Two proposed lower bounds for 10 electrons (6 up, 4 down) in a 2D trap

In the 2D continuum and in oscillator units, 10 electrons (6 up, 4 down) have H = Σ (pᵢ² + rᵢ²)/2 + Σ 3/(2rᵢⱼ), with 45 pairs. E is the lowest energy.
Test these claims.
(a) Use 1/r ≥ 3/(2·2.9) − r²/(2·2.9³). Each electron's 9 partners reduce its spring constant by 13.5/2.9³, and the terms rᵢ·rⱼ average to zero, so E ≥ 22·√(1 − 13.5/2.9³) + 101.25/2.9.
(b) Use 1/r ≥ 3/(2·2.9) − r²/(2·2.9³). An antisymmetric state of 10 fermions needs 20 quanta, so E ≥ 1 + 29·√(1 − 15/2.9³) + 101.25/2.9.

Final and intermediate bounds are rounded outwards (lower ones down, upper ones up) unless marked otherwise, with their coefficients rounded in the safe direction. The gap comes from the printed bounds.

1. A determinant. Fill the unit oscillator's orbitals, labelled by right and left circular quanta: (0,0) (1,0) (0,1) (2,0) (1,1) (0,2) for spin up; (0,0) (1,0) (0,1) (2,0) for spin down. The pair distribution follows from the form factors ⟨a|e^(ik·r)|b⟩, quoted without e^(−x/2), where x = k²/2. Each mode contributes the Laguerre polynomial Lₙ(y) on the diagonal, and the squared modulus (m!/n!)y^(n−m)[Lₘ^(n−m)(y)]² between m < n quanta, with y = x/2.
The diagonal form factors sum to 10 − 6x + 5x²/8, whose square is 100 − 120x + 97x²/2 − 15x³/2 + 25x⁴/64.
Exchange removes the sum of all squared moduli, 6 + 4x² − x³ + x⁴/4 (spin up) and 4 + 3x²/2 + x⁴/64 (spin down).
Halving the rest, Σ⟨e^(ik·rᵢⱼ)⟩ = (45 − 60x + 43x²/2 − 13x³/4 + x⁴/16)e^(−x). By Fourier transformation, xʲe^(−x) adds to ⟨rˢ⟩ the Gaussian's value times (−s/2)(1 − s/2)…(j − 1 − s/2).
In Σ⟨1/rᵢⱼ⟩ the powers of x count as 1, 1/2, 3/4, 15/8, … times √(π/2), which gives (45 − 30 + 129/8 − 195/32 + 105/256)·√(π/2) ≤ 31.887.
No particle can lose a quantum, so the centre of mass is in its ground state, and the relative motion has the oscillator energy 12 + 9 = 21, half of it kinetic.

2. The upper bound. Stretching only the relative coordinates by t gives ⟨H⟩ ≤ 1 + 21/(2t²) + 21t²/2 + 47.831/t. At t = 1.44, E ≤ 61.06.

3. A bound that holds. 1/r is convex in r², so 1/r ≥ 3/(2d) − r²/(2d³) for any d > 0, which leaves a solvable oscillator. The sum of rᵢⱼ² is the particle number times the sum of squared distances from the centre of mass, so only the relative modes soften, to a frequency Ω. Here Ω² = 1 − 15/d³ and the constant is 101.25/d. Filling shells, the relative modes give at least 21Ω. At and near the optimized d:
d = 2.5: Ω = √(1 − 15/2.5³) = 0.2 and E ≥ 1 + 21·0.2 + 101.25/2.5 = 45.7
d = 2.8: Ω = √(1 − 15/2.8³) ≥ 0.5627 and E ≥ 1 + 21·0.5627 + 101.25/2.8 ≥ 48.97
d = 3.5: Ω = √(1 − 15/3.5³) ≥ 0.8063 and E ≥ 1 + 21·0.8063 + 101.25/3.5 ≥ 46.86

4. The claims.
(a) comes to about 49.61, which the bounds here don't decide. The argument fails. Σ rᵢ·rⱼ over pairs can be as low as −Σ rᵢ²/2, which replaces 9 by 10 for the relative modes.
(b) comes to about 53.91, which the bounds here don't decide. The argument fails. The spatial function is antisymmetric only within the 6 up and the 4 down, which needs twelve quanta.

Result: 48.97 ≤ E ≤ 61.06. The gap is 31.0% of the trial energy's rise above the free level, 61.06 − 22 = 39.06.